One electron on the bare nuclei of C₅H₆N₂O (SMILES NC(=O)c1ccc[nH]1)

The 14 nuclei of C₅H₆N₂O are fixed by this idealized Z-matrix, in bohr and degrees:
N1
C2 N1 2.55
O3 C2 2.3 N1 120
C4 C2 2.75 N1 116 O3 180
C5 C4 2.6 C2 132 N1 0
C6 C5 2.7 C4 108 C2 180
C7 C6 2.6 C5 107 C4 0
N8 C7 2.6 C6 108 C5 0
H9 N1 1.9 C2 118 O3 0
H10 N1 1.9 C2 123 O3 180
H11 C5 2.05 C4 126 C2 0
H12 C6 2.05 C5 127 C4 180
H13 C7 2.05 C6 131 C5 180
H14 N8 1.9 C4 123 C2 0
One nonrelativistic electron in ℝ³ has H = −½Δ − Σ Zᵢ/rᵢ in atomic units. We enclose the deepest levels of this ion, C₅H₆N₂O⁵⁷⁺.

Bounds are rounded outwards (lower ones down, upper ones up). Percentages come from the printed numbers.

Near a nucleus Z, the other 13 attract by Φ + U₁ + U₂ + …, where the multipole Uₗ has the angular mean square (Mₗrˡ)²/(2l+1), so M₁ is the field. Its 1s level should be near e = −Z²/2 − Φ. Distances are shown rounded, but all sums use them unrounded.
N1: Φ = 6/2.55 + 8/4.20 + 6/4.50 + 6/5.62 + 6/8.20 + 6/8.75 + 7/6.90 + 2×1/1.9 + 1/5.44 + 1/9.88 + 1/10.7 + 1/7.62 ≈ 10.653, so e ≈ −35.153. The fields, 0.92 from C2, 0.45 from O3, 0.30 from C4, 0.28 from H9 and 9 more, combine to M₁ = 1.70; M₂ = 0.525 and M₃ = 0.236.
C2: Φ = 7/2.55 + 8/2.3 + 6/2.75 + 6/4.89 + 6/7.01 + 6/6.87 + 7/4.66 + 1/3.83 + 1/3.92 + 1/5.66 + 1/8.94 + 1/8.65 + 1/5.11 ≈ 13.980, so e ≈ −31.980. The fields, 1.5 from O3, 1.1 from N1, 0.79 from C4, 0.32 from N8 and 9 more, combine to M₁ = 0.362; M₂ = 0.819 and M₃ = 0.454.
O3: Φ = 7/4.20 + 6/2.3 + 6/4.46 + 6/6.94 + 6/8.69 + 6/7.93 + 7/5.38 + 1/4.60 + 1/5.94 + 1/7.92 + 1/10.7 + 1/9.40 + 1/4.97 ≈ 10.144, so e ≈ −42.144. The fields, 1.1 from C2, 0.40 from N1, 0.30 from C4, 0.24 from N8 and 9 more, combine to M₁ = 2.20; M₂ = 0.612 and M₃ = 0.223.
C4: Φ = 7/4.50 + 6/2.75 + 8/4.46 + 6/2.6 + 6/4.29 + 6/4.26 + 7/2.61 + 1/6.23 + 1/4.87 + 1/4.15 + 1/6.27 + 1/6.19 + 1/3.98 ≈ 14.505, so e ≈ −32.505. The fields, 1.0 from N8, 0.89 from C5, 0.79 from C2, 0.40 from O3 and 9 more, combine to M₁ = 0.404; M₂ = 0.734 and M₃ = 0.283.
C5: Φ = 7/5.62 + 6/4.89 + 8/6.94 + 6/2.6 + 6/2.7 + 6/4.26 + 7/4.19 + 1/7.52 + 1/5.04 + 1/2.05 + 1/4.26 + 1/6.28 + 1/6.01 ≈ 12.613, so e ≈ −30.613. The fields, 0.89 from C4, 0.82 from C6, 0.40 from N8, 0.33 from C7 and 9 more, combine to M₁ = 1.69; M₂ = 0.544 and M₃ = 0.227.
C6: Φ = 7/8.20 + 6/7.01 + 8/8.69 + 6/4.29 + 6/2.7 + 6/2.6 + 7/4.21 + 1/10.1 + 1/7.74 + 2×1/4.24 + 1/2.05 + 1/6.05 ≈ 11.577, so e ≈ −29.577. The fields, 0.89 from C7, 0.82 from C5, 0.40 from N8, 0.33 from C4 and 9 more, combine to M₁ = 1.84; M₂ = 0.508 and M₃ = 0.226.
C7: Φ = 7/8.75 + 6/6.87 + 8/7.93 + 2×6/4.26 + 6/2.6 + 7/2.6 + 1/10.5 + 1/8.84 + 1/6.24 + 1/4.15 + 1/2.05 + 1/4.04 ≈ 11.844, so e ≈ −29.844. The fields, 1.0 from N8, 0.89 from C6, 0.33 from C5, 0.33 from C4 and 9 more, combine to M₁ = 1.91; M₂ = 0.550 and M₃ = 0.262.
N8: Φ = 7/6.90 + 6/4.66 + 8/5.38 + 6/2.61 + 6/4.19 + 6/4.21 + 6/2.6 + 1/8.46 + 1/7.47 + 1/6.18 + 1/6.19 + 1/4.06 + 1/1.9 ≈ 12.597, so e ≈ −37.097. The fields, 0.89 from C7, 0.88 from C4, 0.34 from C5, 0.34 from C6 and 9 more, combine to M₁ = 1.56; M₂ = 0.578 and M₃ = 0.251.

Cutting space into disjoint balls and their exterior, with Neumann conditions, lowers every level. For a nucleus alone in a ball of radius d, the slopes of hydrogen's regular s and p solutions at Zd give floors, in units of Z²: O (d = 0.7) has its first two levels above −0.503×64 and −0.181×64; N (d = 0.8) has its first two levels above −0.503×49 and −0.181×49; C (d = 0.8) has its first two levels above −0.509×36 and −0.193×36; H (d = 0.5) has no level under −3.056. In C4's ball the others attract by at most Σ Z/(distance − 0.8) ≈ 7/3.70 + 6/1.95 + 8/3.66 + 6/1.8 + 6/3.49 + 6/3.46 + 7/1.81 + 1/5.43 + 1/4.07 + 1/3.35 + 1/5.47 + 1/5.39 + 1/3.18, which rounds up to 19.3. The exterior's potential is harmonic, so it is lowest on some ball's surface. For each ball, here are that attraction, the floors under its first two levels, and the floor under the potential on its surface.
ball | others | first | second | surface
N1 | 13.8 | −38.5 | −22.7 | −22.6
C2 | 19.0 | −37.4 | −26.0 | −26.5
O3 | 12.5 | −44.7 | −24.1 | −24.0
C4 | 19.3 | −37.7 | −26.3 | −26.8
C5 | 16.4 | −34.8 | −23.4 | −23.9
C6 | 15.1 | −33.5 | −22.1 | −22.6
C7 | 15.5 | −33.9 | −22.5 | −23.0
N8 | 16.5 | −41.2 | −25.4 | −25.3
H14 (the worst H) | 15.5 | −18.6 | – | −17.5
So at most 8 levels lie under ρ = −26.8, set by C4's surface, and the ground energy is at least −44.7, against −1682 for the united atom.

With that count, Temple's lower bound lies about σ²/(−26.8 − e) under the energy of a trial function with variance σ². A plain 1s has σ² ≈ M₁²/Z² + 9M₂²/2Z⁴ + 45M₃²/Z⁶. The factor 1 + Σ Uₗ(1/(lZ²) + r/((l+1)Z)), over l ≤ L, cancels those multipoles and gains about 9M₁²/4Z⁴ + 15M₂²/2Z⁶ + 525M₃²/8Z⁸.
N1: σ² ≈ 1.70²/49 + 0.525²/534 + 0.236²/2614 ≈ 0.060, and with every remainder bounded it is at most 0.060, costing 0.060/8.35 = 0.0072. Polarizing gains 0.0027 + 1.8×10⁻⁵ + 6.3×10⁻⁷, and leaves σ² ≤ 0.00082, 9.7×10⁻⁵, 6.8×10⁻⁵ for L = 1, 2, 3.
C2: σ² ≈ 0.362²/36 + 0.819²/288 + 0.454²/1037 ≈ 0.0062, and with every remainder bounded it is at most 0.0064, costing 0.0064/5.18 = 0.0012. Polarizing gains 0.00023 + 0.00011 + 8.1×10⁻⁶, and leaves σ² ≤ 0.0027, 0.00027, 3.0×10⁻⁵ for L = 1, 2, 3.
O3: σ² ≈ 2.20²/64 + 0.612²/910 + 0.223²/5825 ≈ 0.076, and with every remainder bounded it is at most 0.077, costing 0.077/15.3 = 0.0050. Polarizing gains 0.0027 + 1.1×10⁻⁵ + 1.9×10⁻⁷, and leaves σ² ≤ 0.00067, 7.0×10⁻⁵, 5.7×10⁻⁵ for L = 1, 2, 3.
C4: σ² ≈ 0.404²/36 + 0.734²/288 + 0.283²/1037 ≈ 0.0065, and with every remainder bounded it is at most 0.0066, costing 0.0066/5.71 = 0.0012. Polarizing gains 0.00028 + 8.7×10⁻⁵ + 3.1×10⁻⁶, and leaves σ² ≤ 0.0021, 0.00010, 1.3×10⁻⁵ for L = 1, 2, 3.
C5: σ² ≈ 1.69²/36 + 0.544²/288 + 0.227²/1037 ≈ 0.080, and with every remainder bounded it is at most 0.081, costing 0.081/3.81 = 0.021. Polarizing gains 0.0050 + 4.8×10⁻⁵ + 2.0×10⁻⁶, and leaves σ² ≤ 0.0017, 0.00029, 0.00022 for L = 1, 2, 3.
C6: σ² ≈ 1.84²/36 + 0.508²/288 + 0.226²/1037 ≈ 0.095, and with every remainder bounded it is at most 0.095, costing 0.095/2.78 = 0.034. Polarizing gains 0.0059 + 4.1×10⁻⁵ + 2.0×10⁻⁶, and leaves σ² ≤ 0.0017, 0.00035, 0.00029 for L = 1, 2, 3.
C7: σ² ≈ 1.91²/36 + 0.550²/288 + 0.262²/1037 ≈ 0.10, and with every remainder bounded it is at most 0.11, costing 0.11/3.04 = 0.036. Polarizing gains 0.0063 + 4.9×10⁻⁵ + 2.7×10⁻⁶, and leaves σ² ≤ 0.0020, 0.00044, 0.00035 for L = 1, 2, 3.
N8: σ² ≈ 1.56²/49 + 0.578²/534 + 0.251²/2614 ≈ 0.050, and with every remainder bounded it is at most 0.051, costing 0.051/10.3 = 0.0050. Polarizing gains 0.0023 + 2.1×10⁻⁵ + 7.2×10⁻⁷, and leaves σ² ≤ 0.00080, 7.4×10⁻⁵, 4.6×10⁻⁵ for L = 1, 2, 3.

Lehmann's method treats the 8 functions together: if (H−λ)(H−ρ) is negative on the span of m of them, m levels lie between λ and ρ. Terms between sites are bounded by Cauchy–Schwarz. This and Ritz's upper bounds take 1.4 s of interval arithmetic. The table has each level's enclosure without polarization, its widths before rounding as L grows, and the best enclosure.
level | near | L=0 | widths at L=1, 2, 3 | best | width/Φ
1 | O3 | [−42.1494, −42.1443] | 4×10⁻⁵, 4×10⁻⁶, 3×10⁻⁶ | [−42.147054, −42.147050] | 4×10⁻⁵%
2 | N8 | [−37.1024, −37.0973] | 8×10⁻⁵, 7×10⁻⁶, 4×10⁻⁶ | [−37.099711, −37.099706] | 4×10⁻⁵%
3 | N1 | [−35.1603, −35.1531] | 0.0001, 1×10⁻⁵, 7×10⁻⁶ | [−35.155853, −35.155845] | 8×10⁻⁵%
4 | C4 | [−32.5061, −32.5048] | 0.0004, 2×10⁻⁵, 3×10⁻⁶ | [−32.505255, −32.505251] | 3×10⁻⁵%
5 | C2 | [−31.9817, −31.9803] | 0.0005, 5×10⁻⁵, 8×10⁻⁶ | [−31.980729, −31.980720] | 6×10⁻⁵%
6 | C5 | [−30.635, −30.613] | 0.0004, 7×10⁻⁵, 5×10⁻⁵ | [−30.61849, −30.61843] | 0.0005%
7 | C7 | [−29.878, −29.843] | 0.0006, 0.0001, 0.0001 | [−29.8504, −29.8502] | 0.002%
8 | C6 | [−29.611, −29.576] | 0.0006, 0.0001, 0.0001 | [−29.58275, −29.58264] | 0.001%

The N levels spread over at least 1.94, from N8 up to N1. The C levels spread over at least 2.92, from C4 up to C6. To more digits C7's e is in [−29.8437787, −29.8437786], so level 7 lies between 0.00642 and 0.00663 below it. The balls' −44.7 was 6.1% too low.